A spin-1 Coulomb problem with Weyl spin–orbit coupling, in a Zeeman field

In effective atomic units, H = ½p² + 0.4S·p − 0.2S_z − 1/r, with spin-1 matrices S. Enclose E, the lowest level with J_z = L_z + S_z = 0, in the 3D continuum.

Bounds are rounded outwards (lower ones down, upper ones up). Gaps and percentages come from the printed numbers.

Without the attraction, H₀ has the lowest band ½p² − √((0.4p_x)² + (0.4p_y)² + (0.4p_z − 0.2)²). At its minimum the spin lies along the field, and the energy is E₀ = −0.4²/2 − 0.2 = −0.28.

Absorbing the coupling into a matrix gauge field costs at most (0.16 + 0.16)/2, so the diamagnetic inequality gives E ≥ −0.5 − 0.16 − 0.2 = −0.86. Giving 0.355p² to the attraction puts its lowest level in this sector, n = 1, at −0.5/0.71. Then the band of H₀ − 0.355p² starts at −0.4²/0.58 − 0.2 = −69/145. Together, E ≥ −1.1801. From above, the trial function e^(−λr) with nℓ, m, spin = 1s, 0, 0 has ⟨H⟩ = 0.5λ² − λ, and λ = 1 gives E ≤ −0.5.

To prove E ≥ ε, show that H − ε has no negative eigenvalue. For a share t of the kinetic energy, write H − ε = [t(p² + λ²)/2 − 1/r] + W. The bracket is diagonal in the Sturmians, which are Coulomb functions with the common exponent λ and ⟨1/r⟩ = 1, here times i^ℓ. Its entries are tλn − 1, with n = radial nodes + ℓ + 1, so only the first few are negative. If W ≥ 0, then W ≥ WP(PWP)⁻¹PW for any projector P (Aronszajn), and with P on a few Sturmians that leaves a finite matrix. For one function φ, with w = ⟨s, Wφ⟩ on each Sturmian s, the determinant changes sign, so that one negative eigenvalue is lifted, if ⟨φ, Wφ⟩ + Σw²/(tλn − 1) < 0. Sturmians left out of a table have w = 0.

Take t = 0.62, λ = 1.1 and ε = −0.79. Then the band of H₀ − 0.31p² starts at −0.4²/0.76 − 0.2 = −39/95. That is at least ε + tλ²/2 = −0.4149, so W ≥ 0. For the single Sturmian φ with nℓ, m, spin = 1s, 0, 0, which S_z annihilates,
  Wφ = [0.418/r + 0.185 + 0.4S·p]φ.
The table has each operator's element between s and φ at λ = 1. By scaling, w is their sum with the weights 0.185/1.1 ≈ 0.16818 and 0.4, plus 0.418 for s = φ.
s (nℓ, m, spin) | overlap | S·p | w | tλn − 1 | w²/(tλn − 1)
1s, 0, 0 | 1 | 0 | 0.5862 | −0.318 | −1.081
2s, 0, 0 | −√2/2 | 0 | −0.1189 | 0.364 | 0.03884
2p, 1, −1 | 0 | −√2/2 | −0.2828 | 0.364 | 0.2197
2p, −1, +1 | 0 | √2/2 | 0.2828 | 0.364 | 0.2197
The last column and ⟨φ, Wφ⟩ = 0.5862 add up to −0.017 < 0. That lifts the bracket's only negative entry, so E ≥ −0.79.

A mixture φ = Σ c·s does better, at t = 0.52, λ = 1.1 and ε = −0.689. Then the band of H₀ − 0.26p² starts at −0.4²/0.96 − 0.2 = −11/30. That covers ε + tλ²/2 = −0.3744. With ⟨X⟩ for ⟨s, Xφ⟩ at λ = 1.1,
  w = ⟨s, Wφ⟩ = 0.528·n·c + 0.084⟨1⟩ + 0.4⟨S·p⟩ − 0.2⟨S_z⟩.
s (nℓ, m, spin) | c | ⟨1⟩ | ⟨S·p⟩ | ⟨S_z⟩ | w | tλn − 1 | w²/(tλn − 1)
1s, 0, 0 | 20 | 17.539 | −5.6569 | 0 | 9.7705 | −0.428 | −223.04
2s, 0, 0 | 1 | −11.0383 | 0 | 0 | 0.12878 | 0.144 | 0.115
2p, 1, −1 | 3 | 5.454545 | −14.14214 | −5.454545 | −0.93977 | 0.144 | 6.1331
2p, −1, +1 | −5 | −9.0909 | 14.142 | −9.0909 | 1.4313 | 0.144 | 14.227
3s, 0, 0 | 0 | −1.1134 | 3.2660 | 0 | 1.2129 | 0.716 | 2.0546
3p, 1, −1 | 0 | −2.7273 | −1.0000 | 2.7273 | −1.1746 | 0.716 | 1.9269
3p, −1, +1 | 0 | 4.5455 | 1.0000 | 4.5455 | −0.12728 | 0.716 | 0.0226
3d, 1, −1 | 0 | 0 | −3.0000 | 0 | −1.2000 | 0.716 | 2.0112
3d, 0, 0 | 0 | 0 | 4.6188 | 0 | 1.8475 | 0.716 | 4.7671
3d, −1, +1 | 0 | 0 | −5.0000 | 0 | −2.0000 | 0.716 | 5.5866
Here Σ cw = 185.6 and the last column sums to −186.2. Their total is negative, so E ≥ −0.689.

Now P takes all Sturmians with n ≤ N. The upper bound is Rayleigh–Ritz's in the same shells, with its own λ, and both are checked in interval arithmetic.
N | functions | λ | t | lower | upper | gap/binding | seconds, given λ
1 | 1 | 1.1 | 0.62 | −0.79 | −0.50 | 0.75 | 0.009
2 | 5 | 1.1 | 0.52 | −0.686 | −0.645 | 0.11 | 0.009
3 | 12 | 1.1 | 0.5 | −0.66606 | −0.66440 | 0.0043 | 0.009
5 | 35 | 1.1 | 0.5 | −0.6652624 | −0.6652575 | 1.3e-5 | 0.01
7 | 70 | 1.1 | 0.5 | −0.665260434 | −0.665260420 | 3.6e-8 | 0.01
The binding energy obeys 0.385260420 ≤ E₀ − E ≤ 0.385260434, and relative gaps use its lower end. The earlier lower bounds fall short of the best upper one by 51% (diamagnetic inequality), 134% (shared kinetic energy), 32% (one-function projection) and 6.2% (mixture).

Perturbation theory from −1/2 adds −0.16 (ℓ = 1) at second order. Its total, −0.66000, is above the best upper bound by 1.4% of the binding energy.

Keeping only the lowest angular momenta, at N = 5 and the same λ, with t searched afresh:
max ℓ | its weight in ψ at N = 7 (uncertified) | lower | upper
0 | 0.7261 | −0.79 | −0.50
1 | 0.2495 | −0.682 | −0.649
2 | 0.0239 | −0.66555 | −0.66493
3 | 5.0e-4 | −0.6652653 | −0.6652533

The best Ritz function's moments (uncertified), with the first trial's in brackets, are ⟨1/r⟩ ≈ 0.969 (1.00), ⟨r⟩ ≈ 1.57 (1.50), ⟨S·p⟩ ≈ −0.736 (0) and ⟨S_z⟩ ≈ 0.169 (0).

Other levels, bounded the same way:
sector | level | lower | upper | level − E ≥ | ≤
J_z = 1 | 1 | −0.83265 | −0.83264 | −0.16739 | −0.16737
J_z = 2 | 1 | −0.44693 | −0.44692 | 0.21833 | 0.21835
J_z = −1 | 1 | −0.49099 | −0.49098 | 0.17427 | 0.17429

Varying the Zeeman field:
Zeeman field | E₀ | binding at least | at most
0 | −0.08 | 0.56964 | 0.56965
0.1 | −0.18 | 0.47331 | 0.47332
0.2 | −0.28 | 0.38526 | 0.38527
0.4 | −0.48 | 0.24752 | 0.24753
0.8 | −0.88 | 0.15775 | 0.15776